A renormalized lower bound for a spin-½ chain with XZX, XX and ZZ terms

Each site n ∈ ℤ has a spin ½, with Pauli matrices Xₙ, Yₙ, Zₙ, and

H = Σₙ [XₙZₙ₊₁Xₙ₊₂ + 0.5 XₙXₙ₊₁ + ZₙZₙ₊₁].

Bound the ground-state energy per site, e, by consistent marginals that a matrix-product tensor compresses.

Bounds are rounded outwards (lower ones down, upper ones up). Gaps come from the printed numbers.

Turning every second spin by π about z makes the summand XₙZₙ₊₁Xₙ₊₂ − 0.5 XₙXₙ₊₁ + ZₙZₙ₊₁, and all below is in that frame. Take the matrix-product state with A(↑) = [[−5, 4], [−4, −1]] and A(↓) = [[6, 2], [−2, −4]]. On the entries 11, 12, 22 of a symmetric M, its transfer map M → ΣAMAᵀ is [[61, −16, 20], [8, −39, −12], [20, 24, 17]], with leading eigenvalue 68.56. Contracting with the left and right fixed points [[0.713, −0.021], [−0.021, 0.287]] and [[0.713, 0.021], [0.021, 0.287]] (shown rounded) gives ⟨XₙZₙ₊₁Xₙ₊₂⟩ = −0.57447, ⟨XₙXₙ₊₁⟩ = 0.41956 and ⟨ZₙZₙ₊₁⟩ = −0.40891, so e ≤ −1.1931. Bond dimension χ = 48 gives e ≤ −1.2379. The best product state found has −1.0078, which puts the correlation energy at about 0.2301. Gaps to −1.2379, in brackets below, are fractions of that.

Minimizing the energy over density matrices of a window whose left and right marginals agree gives e ≥ −1.50001 on 3 sites (114%), −1.489 on 4 (109%), −1.307 on 5 (30%), −1.291 on 6 (23%), −1.288 on 7 (22%) and −1.288 on 8 (22%), the last in 12 s.

Beyond six sites, keep only ω = (1⊗W⊗1)ρ(1⊗W⊗1)ᵀ, of side 4χ², where W sends the inner spins to the product of their matrices: ↑↑ → [[9, −24], [24, −15]], ↑↓ → [[−38, −26], [−22, −4]], ↓↑ → [[−38, 22], [26, −4]], ↓↓ → [[32, 4], [−4, 12]], and so on. If R and L multiply in one more spin's matrix on the right and on the left, the next length's ω′ ⪰ 0 has tr_right ω′ = (1⊗R)ω(1⊗R)ᵀ and tr_left ω′ = (L⊗1)ω(L⊗1)ᵀ. The state is also averaged over the rotation by π about z, which the six-site ρ must respect. The true state meets all these conditions whatever the tensor, so each entry below is a lower bound on e. A column ends when it stalls, closes the gap or grows costly.

sites | side of ρ | the tensor above | a χ = 3 tensor with energy −1.223 | a χ = 4 tensor with energy −1.2334
8 | 256 | −1.288 (22%), 0.1 s | −1.288 (22%), 0.4 s | −1.288 (22%), 2 s
12 | 4096 | −1.278 (17%), 0.3 s | −1.261 (10%), 1 s | −1.257 (8.3%), 10 s
16 | 65536 | −1.277 (17%), 0.4 s | −1.256 (7.9%), 2 s | −1.249 (4.8%), 18 s
24 | 2²⁴ | not run | −1.254 (7.0%), 4 s | −1.2450 (3.1%), 41 s
32 | 2³² | not run | −1.254 (7.0%), 4 s | not run

Compression leaves a gap of 0.0071 at best in this table, 7.1 times smaller than the 0.0501 of eight full sites. A random χ = 2 tensor gives −1.289 (22%) on 12 sites. Altogether −1.2450 ≤ e ≤ −1.2379. The lower bound comes from the table's entry for 24 sites and χ = 4, and the upper from the state with χ = 48, by separate certificates that are not printed.

uncertified mean, in the turned frame | optimum on 24 sites, χ = 4 | a trial state of large χ
XₙZₙ₊₁Xₙ₊₂ | −0.5435 | −0.5595
XₙXₙ₊₁ | 0.3437 | 0.3618
ZₙZₙ₊₁ | −0.5296 | −0.4975